Driven two-mode Jaynes–Cummings model with a Kerr term: lowest level of a sector

A doublet (σz = ±1, σ₊ = σ₋† = |↑⟩⟨↓|) couples to untruncated oscillators a and b. In units of a's quantum,
H = a†a + 1.25b†b + 2.5σz + 0.05a†²a² + 0.25(abσ₊ + a†b†σ₋) + 1.5(σ₊ + σ₋).
Enclose the lowest energy E among the states that H connects to |0,0,↓⟩ (no quanta in a, none in b).

Bounds are rounded outwards (lower ones down, upper ones up). Gaps, misses and percentage errors come from the printed numbers.

abσ₊ annihilates |0,0,↓⟩, and σ₊ and a†b†σ₋ alternately generate |0,0,↓⟩, |0,0,↑⟩, |1,1,↓⟩, |1,1,↑⟩, |2,2,↓⟩, …. In this chain d(n) = ⟨n|H|n⟩ and β(n) = ⟨n−1|H|n⟩², counting sites from 0.
|j,j,↓⟩: d(2j) = j + 1.25j − 2.5 + 0.05j(j−1) = 0.05j² + 2.2j − 2.5, β(2j) = 0.0625j².
|j,j,↑⟩: d(2j+1) = j + 1.25j + 2.5 + 0.05j(j−1) = 0.05j² + 2.2j + 2.5, β(2j+1) = 2.25.
Thus d = −2.5, 2.5, −0.25, 4.75, 2.1, 7.1, 4.55, 9.55, … and β = 0, 2.25, 0.0625, 2.25, 0.25, 2.25, 0.5625, 2.25, ….

For any weight q > 0, a link can lower the energy by at most qψ(n)² + (β/q)ψ(n−1)², by a completed square. So H ≥ diag R, with R(n) = d(n) − q(n) − β(n+1)/q(n+1) and q(0) = 0. The weights q(2j) = j and q(2j+1) = 5 give
R(2j) = 0.05j² + 2.2j − 2.5 − j − 0.45 = 0.05j² + 1.2j − 2.95,
R(2j+1) = 0.05j² + 2.2j + 2.5 − 5 − 0.0625(j+1) = 0.05j² + 2.1375j − 2.5625.
So R = −2.95, −2.5625, −1.7, −0.375, −0.35, … and E ≥ R(0) = −2.95.

Now keep sites 0 to 3 exact. For the tail, q(2j) = 2j and q(2j+1) = 7.5 give
R(2j) = 0.05j² + 2.2j − 2.5 − 2j − 0.3 = 0.05j² + 0.2j − 2.8,
R(2j+1) = 0.05j² + 2.2j + 2.5 − 7.5 − 0.03125(j+1) = 0.05j² + 2.16875j − 5.03125.
Beyond site 3, R(n) ≥ R(4) = −2.2 ≥ x = −2.919, so there the pivots of H − x, eliminated inwards by p(n) = d(n) − x − β(n+1)/p(n+1), are at least q(n). From q(4) = 4, rounding down:
p(3): 7.669 − 0.25/4 → 7.606
p(2): 2.669 − 2.25/7.606 → 2.373
p(1): 5.419 − 0.0625/2.373 → 5.392
p(0): 0.419 − 2.25/5.392 → 0.001
All are positive, so E ≥ −2.919. The state ψ = (50, −14, 1) has Σψ² = 2697 and Σdψ² = −6250 + 490 − 0.25 = −5760.25, and the links subtract 2(700√2.25 + 14√0.0625) ≥ 2107, so ⟨H⟩ ≤ (−5760.25 − 2107)/2697 ≤ −2.917.

The coupling lowers the level by S = d(0) − E ≈ 0.417. Each row is a separate certificate, whose pivots keep more digits than the worked ones.
last site kept | lower (pivots) | upper (chain cut there) | gap/S | time
1 | −2.9178 | −2.9154 | 0.0058 | 3 ms
2 | −2.91737 | −2.91715 | 5.3e-4 | 3 ms
3 | −2.9173618 | −2.9173598 | 4.8e-6 | 2 ms
4 | −2.917361428 | −2.917361329 | 2.4e-7 | 3 ms

The bound −2.95 misses by 7.8% of S, of which 89% is ⟨R⟩ − R(0) and 11% the dropped squares. Uncertified, ⟨a†a⟩ ≈ 8.29e-4, ⟨b†b⟩ ≈ 8.29e-4 and ⟨σz⟩ ≈ −0.856.

Second-order perturbation theory about site 0 gives −2.5 − 2.25/5 ≈ −2.950, which is too low by 7.8% of S. Fourth order adds (2.25/5²)(2.25/5 − 0.0625/2.25) ≈ 0.038, and the sum, −2.912, is too high by 1.3% of S.

With the couplings scaled by λ, new round weights, and the miss and S taken from each row's upper bound:
λ | bound from the least R | E | its miss/S
0.25 | −2.5563 | [−2.5280, −2.5279] | 102%
0.5 | −2.61250 | [−2.61023, −2.61022] | 2.1%
1.5 | −3.625 | [−3.371, −3.370] | 29%
2 | −3.9400 | [−3.9226, −3.9225] | 1.2%
3 | −5.375 | [−5.200, −5.199] | 6.5%